Density-matrix conditions for a wheel with 7 spokes in the attractive Hubbard model

The eight sites have one orbital each, and the 14 bonds are 1–2–…–8, 1–7, 1–8, 2–8, 3–8, 4–8, 5–8 and 6–8. The Hamiltonian is H = −t Σ hᵢⱼ + U Σ nᵢ↑nᵢ↓, where hᵢⱼ = Σσ (c†ᵢσ cⱼσ + h.c.) hops along a bond. Here t = 1 and U = −4, so energies are in units of t.

We bound E₀, the lowest energy of this finite lattice model with nine electrons and any spin, by minimizing ⟨H⟩ under conditions that every two-electron density matrix obeys. The dual solutions are verified in interval arithmetic.

Bounds are rounded outwards (lower ones down, upper ones up, after a tiny safety margin that can shift even round values). Gaps, gains and their percentages come from the printed numbers.

The one-electron levels are −3.828, −1.247 (twice), 0.445 (twice), 1.802 (twice) and 1.828, so nine free electrons leave an open shell, with three in the two orbitals at 0.445. The best determinant found gives E₀ ≤ −22.009 and a Lanczos vector of spin 1/2 over 3920 determinants gives E₀ ≤ −23.164, a correlation energy of 1.155.

Averaged over spin rotations and the 14 permutations of the sites that preserve H, the one- and two-electron density matrices have 109 distinct entries, which fix ⟨H⟩ and are tied by ⟨Σnᵢ⟩ = 9 and ⟨c†c(Σnᵢ − 9)⟩ = 0. Condition D asks for ⟨A†A⟩ ≥ 0 for every combination A of products cc, which gives blocks of 36 singlet and 28 triplet pairs. Alone, it lets all 36 electron pairs take the ground state of two electrons with the one-body terms divided by 8. That energy is at least −4.0758 for a singlet and −0.6345 for a triplet, so E₀ ≥ 36×(−4.0758) = −146.7288. This puts 6.01 electrons in one orbital.

Q does the same for c†c†, and G for c†c less a constant, with 64 charge and 64 spin operators. T1 and T2 ask for ⟨A†A + AA†⟩ ≥ 0 with A made of ccc or of c†cc, in which three-electron terms cancel; T2 has 512 spin-½ and 224 spin-3/2 operators. Symmetry splits the blocks further.

conditions | largest block | seconds | E₀ ≥ | gap/correlation energy
DQ | 21 | 0.1 | −89.564 | 5749%
DG | 34 | 0.2 | −24.660 | 130%
DQG | 34 | 0.2 | −24.511 | 117%
DQG + T1 | 85 | 0.8 | −24.299 | 98%
DQG + T2 terms within a bond | 50 | 0.3 | −24.499 | 116%
DQG + T2 terms on any two sites | 92 | 0.5 | −24.375 | 105%
DQG + T1 + T2 | 260 | 9.8 | −24.133 | 84%
DQG at Sᶻ = ½, without the spin average | 67 | 1.0 | −23.746 | 50%

The optima found violate the missing conditions by these lowest eigenvalues, for A with a unit vector of coefficients over distinct products of spin orbitals.

optimum | Q (singlet, triplet) | G (charge, spin) | T1 (spin ½, 3/2) | T2 (spin ½, 3/2)
D | −2.3, −2.3 | −5.7, −21 | −2.5, −2.5 | −21, −21
DQ | imposed | −2.5, −2.5 | −0.50, −0.50 | −2.5, −2.5
DG | −0.060, −0.041 | imposed | −0.089, −0.064 | −0.10, −0.070
DQG | imposed | imposed | −0.084, −0.056 | −0.072, −0.051
DQG + T1 | imposed | imposed | imposed | −0.026, −0.018

A most violated T2 operator at the DQG optimum has 1%, 39% and 60% of its weight on one, two and three sites. Of the 0.378 that T1 and T2 gain together, T1 alone brings 56% and T2 within bonds 3%. Taking one block out of DQG lowers its unrounded bound by 64.574 for G's spin block, 0.066 for Q's singlets, 0.033 for G's charge block, 0.022 for D's singlets, 0.001 for D's triplets and 0.001 for Q's triplets. Some of the uncertified optimal moments compare with the symmetry-averaged trial state's as follows.

moment | DQ | DQG | all five | trial state
⟨n₁⟩ | 1.117 | 1.201 | 1.201 | 1.211
⟨n₈⟩ | 1.184 | 0.595 | 0.592 | 0.521
⟨n₁↑n₁↓⟩ | 2.742 | 0.509 | 0.507 | 0.460
⟨n₈↑n₈↓⟩ | 2.574 | 0.179 | 0.162 | 0.105
⟨h₁₂⟩ | 0.176 | 0.760 | 0.737 | 0.799
⟨h₁₈⟩ | 0.181 | 0.602 | 0.591 | 0.611
⟨S₁·S₂⟩ | −0.011 | −0.040 | −0.042 | −0.040
⟨S₁·S₈⟩ | −0.013 | −0.025 | −0.028 | −0.028
natural occupation 4 | 1.005 | 1.372 | 1.293 | 1.401
natural occupation 5 | 1.005 | 1.372 | 1.293 | 1.401
natural occupation 6 | 1.000 | 0.262 | 0.338 | 0.222

As the electron number N varies, the first three rungs give these lower bounds.

N | best determinant | trial spin | E₀ ≤ | DQ | DG | DQG | last gap/correlation energy
5 | −14.555 | 1/2 | −15.563 | −42.268 | −16.613 | −16.607 | 104%
6 | −17.456 | 0 | −18.799 | −61.831 | −19.141 | −19.128 | 24%
7 | −18.757 | 1/2 | −19.831 | −85.208 | −21.194 | −21.147 | 123%
8 | −21.275 | 0 | −22.450 | −112.001 | −22.995 | −22.916 | 40%
9 | −22.009 | 1/2 | −23.164 | −89.564 | −24.660 | −24.511 | 117%
10 | −24.345 | 0 | −25.624 | −69.829 | −26.182 | −25.909 | 22%
11 | −25.194 | 1/2 | −25.994 | −53.934 | −27.476 | −27.022 | 129%